Anticommutation bounds for the Kitaev–Γ model on an 11-site fragment of the honeycomb lattice

With Pauli matrices X, Y, Z on 11 sites, H is the sum of
−4XᵢXⱼ + YᵢZⱼ + ZᵢYⱼ on i–j = 3–5, 6–9, 7–8
−4YᵢYⱼ + XᵢZⱼ + ZᵢXⱼ on i–j = 1–2, 4–6, 5–8, 9–10
−4ZᵢZⱼ + XᵢYⱼ + YᵢXⱼ on i–j = 1–3, 2–4, 5–6, 8–11
Bound its lowest eigenvalue E₀.

Bounds, including those on the stars' eigenvalues, are rounded outwards (lower ones down, upper ones up). Percentages come from the printed bounds.

The 33 terms alone give E₀ ≥ −11×4 − 22×1 = −66. If strings P anticommute in pairs, (Σ cP)² = Σ c². Split H into such groups, and add up their minima:
  −4X₃X₅ − 4Z₁Z₃ ≥ −√32
  Y₃Z₅ + X₅Z₈ + Y₅X₆ ≥ −√3
  Z₃Y₅ + Y₁X₃ ≥ −√2
  −4X₆X₉ − 4Y₄Y₆ − 4Z₅Z₆ ≥ −√48
  Y₆Z₉ − 4Y₉Y₁₀ ≥ −√17
  Z₆Y₉ + Z₄X₆ + X₅Y₆ ≥ −√3
  −4X₇X₈ − 4Y₅Y₈ − 4Z₈Z₁₁ ≥ −√48
  Y₇Z₈ + Z₅X₈ + Y₈X₁₁ ≥ −√3
  Z₇Y₈ + X₈Y₁₁ ≥ −√2
  −4Y₁Y₂ − 4Z₂Z₄ ≥ −√32
  X₁Z₂ + Y₂X₄ ≥ −√2
  Z₁X₂ + X₁Y₃ ≥ −√2
  X₄Z₆ + X₂Y₄ ≥ −√2
  X₉Z₁₀ ≥ −1
  Z₉X₁₀ ≥ −1
So E₀ ≥ −2×√32 − 3×√3 − 5×√2 − 2×√48 − √17 − 2×1 ≥ −43.561.

Halving some terms between two groups does better:
  −4X₃X₅ − 4Z₁Z₃ ≥ −√32
  Y₃Z₅ + Y₁X₃ ≥ −√2
  Z₃Y₅ + 0.5Z₅X₈ + X₅Y₆ ≥ −1.5
  −2X₆X₉ − 4Y₄Y₆ − 4Z₅Z₆ ≥ −6
  −2X₆X₉ − 4Y₉Y₁₀ ≥ −√20
  Y₆Z₉ + X₄Z₆ + Y₅X₆ ≥ −√3
  0.5Z₆Y₉ + X₉Z₁₀ ≥ −√1.25
  0.5Z₆Y₉ + Z₉X₁₀ ≥ −√1.25
  −4X₇X₈ − 4Y₅Y₈ − 4Z₈Z₁₁ ≥ −√48
  Y₇Z₈ + 0.5Z₅X₈ + Y₈X₁₁ ≥ −1.5
  Z₇Y₈ + X₅Z₈ + X₈Y₁₁ ≥ −√3
  −4Y₁Y₂ − 4Z₂Z₄ ≥ −√32
  X₁Z₂ + X₂Y₄ ≥ −√2
  Z₁X₂ + X₁Y₃ ≥ −√2
  Z₄X₆ + Y₂X₄ ≥ −√2
So E₀ ≥ −2×√32 − 4×√2 − 2×1.5 − 6 − √20 − 2×√3 − 2×√1.25 − √48 ≥ −43.072.

Or split H into stars, each with half of each of one site's bonds. Their lowest eigenvalues are at least −4.071 for {1,2,3,4,9}, −5.063 for {5,6,8} and −3 for {7,10,11}, so E₀ ≥ −44.544.

From above, take a stabilizer state with X₃X₅ = Y₁Y₂ = Y₄Y₆ = Y₉Y₁₀ = Z₈Z₁₁ = +1 and Y₃Z₅ = X₁Z₂ = X₄Z₆ = X₉Z₁₀ = X₈Y₁₁ = −1. Then Z₃Y₅ = X₃X₅·Y₃Z₅ = −1, Z₁X₂ = Y₁Y₂·X₁Z₂ = −1, Z₄X₆ = Y₄Y₆·X₄Z₆ = −1, Z₉X₁₀ = Y₉Y₁₀·X₉Z₁₀ = −1 and Y₈X₁₁ = Z₈Z₁₁·X₈Y₁₁ = −1. The other 18 terms average 0, as each anticommutes with one of these (X₆X₉ with Y₄Y₆, Y₆Z₉ with X₄Z₆, Z₆Y₉ with Y₄Y₆, X₇X₈ with Z₈Z₁₁, Y₇Z₈ with X₈Y₁₁, Z₇Y₈ with Z₈Z₁₁, Y₅Y₈ with X₃X₅, X₅Z₈ with Y₃Z₅, …). So E₀ ≤ −5×4 − 10×1 = −30.

A Lanczos vector on 2048 states certifies E₀ ≤ −38.00951. Relative to that upper bound, the groups are 13% off, the stars 17% and the stabilizer state 21%. A moment bound minimizes ⟨H⟩ requiring only ⟨O†O⟩ ≥ 0, for O in the span of 1 and:
  the 33 single Paulis (495 moments after symmetry): E₀ ≥ −64.796, 70% off
  the 33 terms, knowing only which anticommute (Lovász): E₀ ≥ −42.848, 13% off
  the terms, with their true products (444 moments): E₀ ≥ −41.520, 9.2% off
  + all strings on a site or bond (3816 moments, 11 s): E₀ ≥ −39.225, 3.2% off

Uncertified means of each type of term:
term | Lovász | last relaxation | a ground state
XX | 0.586 | 0.574 | 0.551
YZ | −0.586 | −0.471 | −0.462
ZY | −0.586 | −0.496 | −0.463
YY | 0.674 | 0.629 | 0.612
XZ | −0.674 | −0.584 | −0.561
ZX | −0.674 | −0.572 | −0.552
ZZ | 0.672 | 0.636 | 0.614
XY | −0.672 | −0.565 | −0.569
YX | −0.672 | −0.577 | −0.569